Temple and Schur bounds for Fe₄ as a sulfide-bridged cubane

Sites 1, 2, 3 are Fe²⁺ (s = 2); site 4 is Fe³⁺ (s = 5/2). H = Σ J Sᵢ·Sⱼ over 6 bonds (model values, cm⁻¹):
J = 150 on 2–4, 3–4
J = 120 on 1–4
J = 50 on 1–2, 1–3, 2–3
Bound E(S), the lowest energy of total spin S, and find the ground state's spin.

Bounds are rounded outwards (lower ones down, upper ones up), and the squared elements w and the terms of Schur's sum are rounded up. Errors and differences come from the printed numbers.

With S(…) summing spins, H is H₀ = 50 S₁·S₃ + 50 S(1,3)·S₂ + 150 S(1,2,3)·S₄ plus V = −30 S₁·S₄. If S(1,3) and S(1,2,3) have spins a and b, H₀ has Kambe's levels ε = −50 b(b+1) + 75 S(S+1) − 1106.25. Also −30 S₁·S₄ ≥ −30×2×(5/2) = −150.

By Weyl, a sector's nth level is at least its nth ε − 150; ρ is this bound for n = 2. Its first Kambe state has ⟨H⟩ = η ≥ E, where each bond of V adds J × projection factors × the dot product of the groups it joins. V's squared elements w to other states follow from 6j symbols, and only nonzero ones are listed. Temple gives E ≥ η − Σw/(ρ − η) if η < ρ. The Schur complement gives E ≥ L if L < ρ and Σ w/(ε − 150 − L) ≤ η − L.

S = 7/2, 18 multiplets: (a, b) = (4, 6) at ε = −2025, (3, 5) at −1425, (4, 5) at −1425, (2, 4) at −925, …
  η = −2025 − 30×(1/3)×(−35/2) = −1850, and ρ = −1575.
  To (3, 5) at −1425: w = 30²×455/264 < 1552
  To (4, 5) at −1425: w = 30²×455/792 < 517.1
  Temple: E ≥ −1850 − 2069.1/275 ≥ −1857.53.
  Schur: L = −1857.33 works, as 1552/282.33 + 517.1/282.33 ≤ 5.498 + 1.832 = 7.33 ≤ 7.33.

S = 5/2, 18 multiplets: (a, b) = (3, 5) at ε = −1950, (4, 5) at −1950, (2, 4) at −1450, (3, 4) at −1450, …
  η = −1950 − 30×(3/10)×(−15) = −1815. The lowest ε is degenerate, so Weyl's E ≥ −2100 stands.

S = 3/2, 15 multiplets: (a, b) = (2, 4) at ε = −1825, (3, 4) at −1825, (4, 4) at −1825, (1, 3) at −1425, …
  η = −1825 − 30×(1/4)×(−25/2) = −1731.25. The lowest ε is degenerate, so Weyl's E ≥ −1975 stands.

Diagonalization certifies −1854.0231 ≤ E(7/2) ≤ −1854.0230. Errors from that upper end, relative to η − E ≈ −1850 + 1854.023 = 4.023, with Schur and Ritz keeping the lowest Kambe states exactly:
  Weyl: ≥ −2175 (7979%)
  Temple: ≥ −1857.53 (87%)
  1 state: ≥ −1857.33 (82%), ≤ −1850 (100%)
  3 states: ≥ −1854.035 (0.30%), ≤ −1853.969 (1.3%)
  6 states: ≥ −1854.0232 (<0.01%), ≤ −1854.0226 (<0.01%)
Second-order perturbation theory, −1850 − 1552/600 − 517.1/600 ≈ −1853.45, is too high by 14% of η − E.

For other spins Weyl gives E(1/2) ≥ −1800 from (1, 3), E(9/2) ≥ −1500 from (4, 6), E(11/2) ≥ −675 from (4, 6), and no less for the rest. That leaves S = 3/2, 5/2 and 7/2 open. With every sector diagonalized, E(7/2) ≤ −1854.023 and any other spin has E ≥ −1837.444, so 7/2 is lowest, by at least 16.579 cm⁻¹.